How much charge puts ON¹⁴⁺'s 1sσ level at −800/9?

An electron in ℝ³ has H = −½Δ − λ(8/r_A + 7/r_B) in atomic units, with A and B fixed 0.15 apart. 1sσ is the lowest level with axial angular momentum 0. We enclose the coupling λ at which its energy is −800/9.

Bounds are rounded outwards (lower ones down, upper ones up), and the denominator ⟨P·WP⟩ is rounded down. Gaps come from the printed bounds.

Put ξ = (r_A+r_B)/0.15, η = (r_B−r_A)/0.15 and ψ = e^(−ξ)P(ξ,η). Times 2r_Ar_B, the equation becomes LP = λWP, with W = 2.25ξ + 0.15η ≥ 2.1 and
LP = −(ξ²−1)(P_ξξ − 2P_ξ) − 2ξ(P_ξ − P) − (1−η²)(P_ηη − P) + 2ηP_η.
L is symmetric for the weight e^(−2ξ), under which ξ and η are independent, with ⟨ξ⟩ = 3/2, ⟨ξ²⟩ = 5/2, ⟨ξ³⟩ = 19/4, ⟨ξ⁴⟩ = 21/2, ⟨η²⟩ = 1/3, ⟨η⁴⟩ = 1/5, ⟨η⁶⟩ = 1/7 and ⟨η⁸⟩ = 1/9.

λ is the lowest eigenvalue of this problem, and Temple's bound needs a floor ρ under the second. The values of 1/λ are the eigenvalues of the attraction relative to −½Δ + 800/9. For one charge Z they are (3/40)Z times 1 (once), 1/2, 1/3, …, from hydrogen's levels at m = 0. By Weyl's inequality, the sum's second is at most A's second plus B's first. So 1/λ₂ ≤ (3/5)(1/2) + (21/40)(1), and ρ = 40/33 will do. Adding the two top ones already gives λ ≥ 8/9.

L acts as
L(1) = 1 + 2ξ − η²,
L(ξ) = −2 − ξ + 4ξ² − ξη²,
L(η²) = −2 + 7η² + 2ξη² − η⁴,
so P = 10 + ξ + 2η² has LP = 4 + 19ξ + 4ξ² + 4η² + 3ξη² − 2η⁴ and WP = 22.5ξ + 1.5η + 2.25ξ² + 0.15ξη + 4.5ξη² + 0.3η³.
Then ⟨P·LP⟩/⟨P·WP⟩ ≈ 556.895/515.887, the mean, is between 1.0794 and 1.0795, so λ ≤ 1.0795. The residual f = LP − 1.08WP is
4 − 5.3ξ − 1.62η + 1.57ξ² − 0.162ξη + 4η² − 1.86ξη² − 0.324η³ − 2η⁴.
Averaged over η, f² is about 25.925 − 58.971ξ + 50.853ξ² − 18.589ξ³ + 2.4649ξ⁴, and its exact coefficients give ⟨f²⟩ ≤ 2.19. The variance is at most ⟨f²/W⟩/⟨P·WP⟩, and W ≥ 2.1 puts that under 2.19/(2.1×515.887) ≤ 0.00203. Temple's bound, mean − variance/(ρ − mean), is λ ≥ 1.0794 − 0.00203/(40/33 − 1.0795) ≥ 1.064.

Goerisch's device recovers what W ≥ 2.1 wastes: for any polynomial w, ⟨f²/W⟩ ≤ 2⟨fw⟩ − ⟨Ww²⟩ + ⟨(f−Ww)²⟩/2.1. From 1.05 at w = 0, the best w of degrees (0,1) in ξ and η gives 0.826 (λ ≥ 1.0673), (1,2) gives 0.644 (λ ≥ 1.0699), (1,4) gives 0.640 (λ ≥ 1.0700), (2,6) gives 0.586 (λ ≥ 1.0708) and (4,8) gives 0.572 (λ ≥ 1.0710).

At w = 0, dropping any term but the 10 from 10 + ξ + 2η² leaves [1.020, 1.082] without ξ and [0.97, 1.09] without 2η².

Lehmann's method maximizes Temple's bound over all P of given degrees in ξ and η, still with ρ = 40/33. The small w has the same degrees as P, and the large w, which the gap refers to, one more in ξ and two more in η. Each row raises whichever degree turns out to help more.
degrees | λ ≥ (small w) | λ ≥ (large w) | λ ≤ | gap/λ | time
(0,0) | 0.934 | 0.983 | 1.087 | 9.6% | 1 ms
(1,0) | 0.977 | 1.013 | 1.084 | 6.6% | 2 ms
(1,1) | 0.984 | 1.017 | 1.083 | 6.1% | 4 ms
(1,2) | 1.0750 | 1.0759 | 1.0779 | 0.19% | 8 ms
(2,2) | 1.07702 | 1.07729 | 1.07783 | 0.050% | 20 ms
(2,3) | 1.07734 | 1.07750 | 1.07782 | 0.030% | 20 ms
(3,3) | 1.07758 | 1.07765 | 1.07781 | 0.015% | 40 ms
(3,4) | 1.077759 | 1.077774 | 1.077806 | 0.0030% | 70 ms
(4,4) | 1.0777959 | 1.0777987 | 1.0778050 | 0.00058% | 0.1 s

By scaling, charges 8 and 7 at the distance 0.15λ have the energy (−800/9)/λ². By the virial theorem, distance times energy falls as they part, so ON¹⁴⁺ at 0.15 has 1sσ above (−800/9)/1.077798 ≥ −82.48.